Temple and Schur bounds for Fe₄ as a cubane

All 4 sites are Fe³⁺ (s = 5/2). H = Σ J Sᵢ·Sⱼ over 6 bonds (model values, cm⁻¹):
J = 50 on 1–3, 2–4, 3–4
J = 40 on 1–2
J = 11 on 2–3
J = 10 on 1–4
Bound E(S), the lowest energy of total spin S, and find the ground state's spin.

Bounds are rounded outwards (lower ones down, upper ones up), and the squared elements w and the terms of Schur's sum are rounded up. Errors and differences come from the printed numbers.

With S(…) summing spins, H is H₀ = 10 S₁·S₄ + 11 S₂·S₃ + 50 S(1,4)·S(2,3) plus V = −10 S₁·S₂. If S(1,4) and S(2,3) have spins a and b, H₀ has Kambe's levels ε = −20 a(a+1) − 19.5 b(b+1) + 25 S(S+1) − 183.75. Also −10 S₁·S₂ ≥ −10×(5/2)×(5/2) = −62.5.

By Weyl, a sector's nth level is at least its nth ε − 62.5; ρ is this bound for n = 2. Its first Kambe state has ⟨H⟩ = η ≥ E, where each bond of V adds J × projection factors × the dot product of the groups it joins. V's squared elements w to other states follow from 6j symbols, and only nonzero ones are listed. Temple gives E ≥ η − Σw/(ρ − η) if η < ρ. The Schur complement gives E ≥ L if L < ρ and Σ w/(ε − 62.5 − L) ≤ η − L.

S = 0, 6 multiplets: (a, b) = (5, 5) at ε = −1368.75, (4, 4) at −973.75, (3, 3) at −657.75, (2, 2) at −420.75, …
  η = −1368.75 − 10×(1/2)×(1/2)×(−30) = −1293.75, and ρ = −1036.25.
  To (4, 4) at −973.75: w = 10²×275/144 < 191
  Temple: E ≥ −1293.75 − 191/257.5 ≥ −1294.492.
  Schur: L = −1294.49 works, as 191/258.24 ≤ 0.7397 ≤ 0.74.

S = 1, 15 multiplets: (a, b) = (5, 5) at ε = −1318.75, (5, 4) at −1123.75, (4, 5) at −1118.75, (4, 4) at −923.75, …
  η = −1318.75 − 10×(1/2)×(1/2)×(−29) = −1246.25, and ρ = −1186.25.
  To (5, 4) at −1123.75: w = 10²×3/8 = 37.5
  To (4, 5) at −1118.75: w = 10²×3/8 = 37.5
  To (4, 4) at −923.75: w = 10²×11/6 < 183.4
  Temple: E ≥ −1246.25 − 258.4/60 ≥ −1250.557.
  Schur: L = −1248.118 works, as 37.5/61.868 + 37.5/66.868 + 183.4/261.868 ≤ 0.6062 + 0.5609 + 0.7004 = 1.8675 ≤ 1.868.

S = 2, 21 multiplets: (a, b) = (5, 5) at ε = −1218.75, (5, 4) at −1023.75, (4, 5) at −1018.75, (5, 3) at −867.75, …
  η = −1218.75 − 10×(1/2)×(1/2)×(−27) = −1151.25, and ρ = −1086.25.
  To (5, 4) at −1023.75: w = 10²×13/12 < 108.34
  To (4, 5) at −1018.75: w = 10²×13/12 < 108.34
  To (4, 4) at −823.75: w = 10²×91/54 < 168.52
  Temple: E ≥ −1151.25 − 385.2/65 ≥ −1157.177.
  Schur: L = −1154.926 works, as 108.34/68.676 + 108.34/73.676 + 168.52/268.676 ≤ 1.57756 + 1.4705 + 0.62723 = 3.67529 ≤ 3.676.

Diagonalization certifies −1294.26676 ≤ E(0) ≤ −1294.26675. Errors from that upper end, relative to η − E ≈ −1293.75 + 1294.26675 = 0.51675, with Schur and Ritz keeping the lowest Kambe states exactly:
  Weyl: ≥ −1431.25 (26509%)
  Temple: ≥ −1294.492 (44%)
  1 state: ≥ −1294.49 (43%), ≤ −1293.75 (100%)
  2 states: ≥ −1294.26697 (0.043%), ≤ −1294.2654 (0.26%)
  3 states: ≥ −1294.26676 (<0.01%), ≤ −1294.26674 (<0.01%)
Second-order perturbation theory, −1293.75 − 191/395 ≈ −1294.234, is too high by 6.3% of η − E.

For other spins Weyl gives E(3) ≥ −1131.25 from (5, 5), E(4) ≥ −931.25 from (5, 5), E(5) ≥ −681.25 from (5, 5), and no less for the rest. So S = 0 is lowest, by between −1248.118 + 1294.26675 = 46.14875 and −1246.25 + 1294.26676 = 48.01676 cm⁻¹.